Moment hierarchy for the spin-1/2 Heisenberg model on the doubled tungsten carbide net, J = (1, 0.5)

Spins 1/2 sit on the infinite doubled tungsten carbide net (two copies, or layers, joined site by site). Its 3D cell has four sites (A1 to A4), and A3(−1,0,0) is A3 shifted by (−1,0,0) cells. Each cell's 14 bonds form two symmetry classes:
class 1, J₁ = 1: A1–A3, A1–A3(−1,0,0), A1–A3(0,1,0), A1–A3(0,0,1), A1–A3(−1,0,1), A1–A3(0,1,1), A2–A4, A2–A4(−1,0,0), A2–A4(0,1,0), A2–A4(0,0,1), A2–A4(−1,0,1), A2–A4(0,1,1) (in a layer, making separate nets)
class 2, J₂ = 0.5: A1–A2, A3–A4 (rungs, making dimers)
H = Σ J Sᵢ·Sⱼ counts each bond once, with ħ = 1. Bound the ground-state energy per site, e.

Bounds and proved ranges are rounded outwards (lower ends down, upper ends up), and a tiny safety margin can shift even round values. Gaps and percentages come from the printed numbers.

Let c₁, c₂ be the means of ⟨S·S⟩ over each class. Then e = 3c₁ + 0.25 c₂. Squares give a first bound. Their four-spin terms cancel by S×S = iS, and an unbonded pair is given its extreme S·S.
Let S be A1's spin, and L₁ the sum over A3, A3(−1,0,0), A3(0,1,0), A3(0,0,1), A3(−1,0,1), A3(0,1,1) and L₂ the spin of A2. For U = −4.2 S − 0.5 L₁ − 0.2 L₂ + iS×(L₁ + 0.5 L₂) and V = 2.1 + S·(L₁ + 0.5 L₂),
  0 ≤ U†·U + V² = 17.64 + 14.8 S·L₁ + 7.53 S·L₂ + L₁² + 0.95 L₁·L₂ + 0.2275 L₂².
On average S·L₁ = 6c₁, S·L₂ = c₂, L₁² ≤ 12, L₁·L₂ ≤ 1.5 and L₂² = 0.75, so 88.8 c₁ + 7.53 c₂ ≥ −31.235625.
Multiplying by 0.03378 gives e ≥ −1.05514 + R, with the remainder R = 0.00034 c₁ − 0.00437 c₂ (rounded away from zero). Since c₁ ≥ −3/4 and c₂ ≤ 1/4, R ≥ −0.00135. So e ≥ −1.0565.

Any state bounds e from above. These repeat a unit along the given cell vectors, perhaps with commuting or disjoint gates on top, so that interval arithmetic can evaluate them on the infinite lattice.
optimized unit | repeated by | e ≤
four unentangled spins | (1,0,0) (0,1,0) (0,0,1) | −0.8125 + 10⁻⁶
four spins with 14 commuting gates exp(−iθSᶻSᶻ), one a bond, in local axes | (1,0,0) (0,1,0) (0,0,1) | −0.9415
two 12-site clusters | (2,0,−1) (1,2,0) (1,0,1) | −0.8804
one 16-site cluster joined by four 4-site gates | (1,0,1) (1,0,−1) (0,2,0) | −0.9232

The matrix ⟨P†Q⟩ over any list of operators is positive semidefinite in every state. A ground state averaged over symmetries keeps its energy, so entries can be equated under translations and 48 point operations, and many vanish or coincide by spin symmetries and time reversal. Optimizing over the remaining entries, or moments, is a semidefinite program, whose dual certificate is verified in interval arithmetic. The list is centred on A1, with 1 included, and reach is the sum of an operator's sites' distances from the centre, in bonds. For example, with A1, A3, A2 as sites 0 to 2, the matrix's real part, summed over components, includes
P \ Q | S₀ | S₁ | S₂ | iS₀×S₁ | iS₀×S₂
S₀ | 3/4 | c₁ | c₂ | −c₁ | −c₂
S₁ | c₁ | 3/4 | ⟨S₁·S₂⟩ | c₁ | 0
S₂ | c₂ | ⟨S₁·S₂⟩ | 3/4 | 0 | c₂
iS₀×S₁ | −c₁ | c₁ | 0 | 3/8 − (1/2)c₁ | (1/2)⟨S₁·S₂⟩
iS₀×S₂ | −c₂ | 0 | c₂ | (1/2)⟨S₁·S₂⟩ | 3/8 − (1/2)c₂

rung | operators added (how many) | moments | e ≥ | relative gap to −0.9415 | uncertified c₁, c₂ | seconds
1 | Sᵢ to reach 1 (8) | 6 | −2.4376 | 159% | −0.75, −0.75 | <0.1
2 | Sᵢ to reach 3 (96) | 71 | −2.4376 | 159% | −0.75, −0.75 | <0.1
3 | Sᵢ·Sⱼ on bonds to reach 5 (189) | 337 | −1.5282 | 62% | −0.47, −0.47 | 0.5
4 | Sᵢ×Sⱼ on bonds to reach 3 (49) | 451 | −1.0097 | 7.2% | −0.31, −0.26 | 0.7
5 | rank-2 SᵢSⱼ on bonds to reach 3 (49) | 451 | −1.0097 | 7.2% | −0.31, −0.26 | 1
6 | products of spins two steps apart to reach 2 (141) | 1155 | −0.9822 | 4.3% | −0.31, −0.25 | 3
7 | three-spin products to reach 2 (84) | 1312 | −0.9817 | 4.3% | −0.31, −0.25 | 4
8 | Sᵢ to reach 4 (212); Sᵢ×Sⱼ on bonds to reach 5 (189); rank-2 SᵢSⱼ on bonds to reach 5 (189) | 3034 | −0.9761 | 3.7% | −0.30, −0.25 | 27
Rank 2 is the symmetric traceless part of the tensor product, and pairs two steps apart get all three products. Three-spin products live on connected triples, as Sᵢ(Sⱼ·Sₖ) and Sᵢ·(Sⱼ×Sₖ). The levels of a three-arm star require 2c₁ + c₂ ≥ −1.25, but rungs 1, 2 and 3 have −2.25, −2.25 and −1.41. Rung 4 has −0.88.

Starting from rung 7's −0.9817, each group of operators is either dropped or extended by one shell, and the extensions' gains were used to choose rung 8:
operators | e ≥ if dropped | next reach (how many) | moments | e ≥ if extended
Sᵢ | −1.0068 | 4 (212) | 2052 | −0.9789
Sᵢ·Sⱼ on bonds | −0.9822 | not run | – | –
Sᵢ×Sⱼ on bonds | −0.9949 | 5 (189) | 2294 | −0.9787
rank-2 SᵢSⱼ on bonds | −0.9817 | 5 (189) | 2294 | −0.9817
products of spins two steps apart | −1.0018 | not run | – | –
three-spin products | −0.9822 | 3 (252) | 1710 | −0.9810
Dropping Sᵢ costs most, 0.0251 or 62% of that rung's gap. Of the extensions that were run, that of Sᵢ×Sⱼ on bonds gains most, 0.003 or 7.5% of that rung's gap. Adding Sᵢ·Sⱼ on bonds gained 0.9094 at first, but only 0.0005 of that is lost by dropping them now.

Rung 8 raises the −1.0565 worked out above to −0.9761, with a separate certificate that isn't printed. So −0.9761 ≤ e ≤ −0.9415, which is 0.1290 to 0.1636 below the unentangled state's −0.8125. Quantum Monte Carlo on 864 sites at temperature 1/40 gives an uncertified −0.9560 ± 0.0002, 58% of the way from the lower bound to the upper. Minimizing and maximizing a mean under rung 7 and e ≤ −0.9415 bounds it too.
symmetry-averaged mean | rung 8, uncertified | best trial state | proved range
c₁ | −0.305 | −0.293 | −0.311 to −0.282
c₂ | −0.245 | −0.247 | −0.379 to −0.039
S·S on A1–A1(1,0,0) (2 steps) | 0.221 | not run | 0.158 to 0.248
S·S on A1–A1(0,0,1) (2 steps) | 0.228 | not run | ≥ 0.154
S·S on A1–A3(1,1,0) (3 steps) | −0.218 | not run | −0.282 to −0.108
S·S on A1–A2(1,0,0) (3 steps) | −0.213 | not run | −0.284 to −0.010
S·S on A1–A4(1,1,0) (4 steps) | 0.212 | not run | not run

At other values of J₂, rung 7 and a state with commuting gates, its repeating unit and angles chosen afresh for each row, give these bounds, beside the rung's uncertified means:
J₂ | e ≥ | e ≤ | relative gap | c₁ | c₂ | S·S on A1–A1(1,0,0)
−0.1 | −0.9377 | −0.8952 | 4.7% | −0.31 | 0.17 | 0.22
0.1 | −0.9378 | −0.8953 | 4.7% | −0.31 | −0.17 | 0.22
0.3 | −0.9581 | −0.9176 | 4.4% | −0.31 | −0.22 | 0.22
0.7 | −1.0075 | −0.9671 | 4.2% | −0.30 | −0.27 | 0.22
0.9 | −1.0356 | −0.9942 | 4.2% | −0.30 | −0.29 | 0.22
1.3 | −1.0980 | −1.0535 | 4.2% | −0.29 | −0.33 | 0.22